Casimir bounds for Cr₅Ni as a fan of 4 triangles

Sites 1…5 are Cr³⁺ (s = 3/2); site 6 is Ni²⁺ (s = 1). H = Σ J Sᵢ·Sⱼ over 9 bonds (model values, cm⁻¹):
J = 16 on 1–2, 4–5
J = 12 on 2–3, 3–4
J = 8 on 2–6, 3–6, 4–6
J = −4 on 1–6, 5–6
Bound E₀, the lowest of its 3072 energies, by splitting H into solvable pieces.

Bounds are rounded outwards (lower ones down, upper ones up). Gaps, the slack and its shares come from the printed numbers.

If H is a sum of pieces, E₀ is at least the sum of their lowest eigenvalues. S(A) sums the spins on the sites A, so S(A)² = Σ s(s+1) + 2Σ Sᵢ·Sⱼ. Two such spins of sizes a and b, coupled to c (written a ⊗ b → c), have S(A)·S(B) = [c(c+1) − a(a+1) − b(b+1)]/2. Images are under (1 5)(2 4).

Minimizing each bond, E₀ ≥ −2×16×(3/2)×(3/2 + 1) − 2×4×1×(3/2) − 2×12×(3/2)×(3/2 + 1) − 3×8×1×(3/2 + 1) = −282. That would need S₂·S(1,3,6) = −2×3.75 − 2.5 = −10, below its minimum −7.5.

A star is a site with some of its neighbours. A linear program shares the couplings among stars:
  8 S₆·S(2,3,4) ≥ −8×1×(9/2 + 1) = −44
  12 S₂·S(1,3) ≥ −12×(3/2)×(3 + 1) = −72; likewise S₄·S(3,5)
  4 S₁·S₂ ≥ −4×(3/2)×(3/2 + 1) = −15; likewise S₄·S₅
  −4 S₁·S₆ ≥ −4×(3/2)×1 = −6; likewise S₅·S₆
Pairs in several pieces get their full J: 12 + 4 = 16 on 1–2 (and pairs equivalent by symmetry). So E₀ ≥ −44 − 2×72 − 2×15 − 2×6 = −230. No weights do better: ⟨Sᵢ·Sⱼ⟩ = −3.75 on 1–2, 4–5; 1.5 on 1–6, 5–6; −2.25 on 2–3, 3–4; −1.5 on 2–6, 4–6; −2.5 on 3–6 obeys all such inequalities at this energy. But it makes S(2,3,6)² = 9.5 + 2×(−2.25 − 1.5 − 2.5) = −3, below its minimum 0.

Adding triangles:
  8 S₂·S(1,3) ≥ −8×(3/2)×(3 + 1) = −48; likewise S₄·S(3,5)
  4 S₂·S(1,6) ≥ −4×(3/2)×(5/2 + 1) = −21; likewise S₄·S(5,6)
  2 S(2,3,6)² ≥ 0; likewise S(3,4,6)²
  4 S₁·S₂ ≥ −4×(3/2)×(3/2 + 1) = −15; likewise S₄·S₅
  −4 S₁·S₆ ≥ −4×(3/2)×1 = −6; likewise S₅·S₆
Pairs in several pieces get their full J: 8 + 2×4 = 16 on 1–2; 8 + 4 = 12 on 2–3; 2×4 = 8 on 2–6, 3–6 (and pairs equivalent by symmetry). Subtract the squares' s(s+1) terms, 8×3.75 + 4×2 = 38. So E₀ ≥ −2×48 − 2×21 − 2×15 − 2×6 − 38 = −218. Bicliques such as S(1,3)·S(2,6) gain nothing.

S(A)², S(B)² and S(A)·S(B) commute, so mixed pieces are solvable too, bonded or not:
  12 S₂·S(1,3,6) + 2 S(1,3,6)² is least at 3/2 ⊗ 4 → 5/2: 12×(−7.5) + 2×20 = −50 [2 images]
  −4 S₆·S(1,2) + 2 S(1,2)² is least at 1 ⊗ 1 → 2: −4×1 + 2×2 = 0 [2 images]
  −4 S₁·S₃ ≥ −4×(3/2)×(3/2) = −9; likewise S₃·S₅
  −4 S₁·S₆ ≥ −4×(3/2)×1 = −6; likewise S₅·S₆
Pairs in several pieces get their full J: 12 + 4 = 16 on 1–2; 4 − 4 = 0 on 1–3; 4 − 2×4 = −4 on 1–6; 12 − 4 = 8 on 2–6; 2×4 = 8 on 3–6 (and pairs equivalent by symmetry). Subtract the squares' s(s+1) terms, 16×3.75 + 4×2 = 68. So E₀ ≥ −2×50 − 2×9 − 2×6 − 68 = −198.

Any state's mean energy bounds E₀ from above. A collinear state with 2, 4 down frustrates 3–6 and gives −2×36 − 2×27 − 2×12 − 2×6 + 12 = −150. In a coupled state Sᵢ acts as gᵢS(A) (projection theorem), with g = 1 at first. Joining A to B adds the energy K times the product S(A)·S(B), where K = Σ J gᵢgⱼ over the bonds between them:
  Align S(3,5,6) to 4: g = 1/4 for s = 1 and 3/8 for s = 3/2, inner bonds 8×1.5 − 4×1.5 = 6.
  S(3,5,6) with S₄, 4 ⊗ 3/2 → 5/2: product (8.75 − 20 − 3.75)/2 = −7.5, K = 12×(3/8) + 16×(3/8) + 8×(1/4) = 12.5, energy −93.75; g scales by (20 − 7.5)/8.75 = 10/7 and −3/7.
  S₁ with S(3,4,5,6), 3/2 ⊗ 5/2 → 4: product (20 − 3.75 − 8.75)/2 = 3.75, K = −4×(5/14) = −10/7, energy −75/14; g scales by (3.75 + 3.75)/20 = 3/8 and 5/8.
  S(1,3,4,5,6) with S₂, 4 ⊗ 3/2 → 5/2: product (8.75 − 20 − 3.75)/2 = −7.5, K = 16×(3/8) + 12×(75/224) + 8×(25/112) = 661/56, energy −9915/112.
So E₀ ≤ 6 − 93.75 − 75/14 − 9915/112 < −181.63, with S = 5/2.

method | certified E₀ | relative gap to −187.06
9 bonds | ≥ −282.00 | 51%
+ 40 stars | ≥ −230.00 | 23%
+ 4 triangles | ≥ −218.00 | 17%
+ 3 bicliques | ≥ −218.00 | 17%
8 pieces as above | ≥ −198.00 | 5.8%
SDP, ⟨O†O⟩ ≥ 0 for O linear in the spins (9 moments, <0.1 s) | ≥ −253.82 | 36%
SDP, O quadratic (75 moments, <0.1 s) | ≥ −187.45 | 0.21%
collinear | ≤ −150.00 | 20%
coupled | ≤ −181.63 | 2.9%
diagonalization (blocks ≤ 100, <0.1 s) | −187.07 to −187.06 | 0

Uncertified ⟨Sᵢ·Sⱼ⟩, averaged over images, in the ground state (coupled state in brackets): −3.05 (−2.81) on 1–2, 1.43 (1.42) on 1–6, −2.67 (−2.66) on 2–3, −1.61 (−1.77) on 2–6, 1.47 (1.50) on 3–6. The last split's slack, −187.06 + 198 = 10.94, divides among its pieces by how far their means in that state (from unrounded correlations) exceed their minima:
piece | mean | minimum | share with images
−4 S₆·S(1,2) + 2 S(1,2)² | 3.5 | 0 | 64%
12 S₂·S(1,3,6) + 2 S(1,3,6)² | −48.78 | −50 | 22%
−4 S₁·S₃ | −8.54 | −9 | 8%
−4 S₁·S₆ | −5.72 | −6 | 5%
Rounding makes the shares total 99%.

Diagonalization finds S = 5/2 for the ground state. It puts other total spins, led by 3/2, above −173.65, so at least 13.41 cm⁻¹ higher.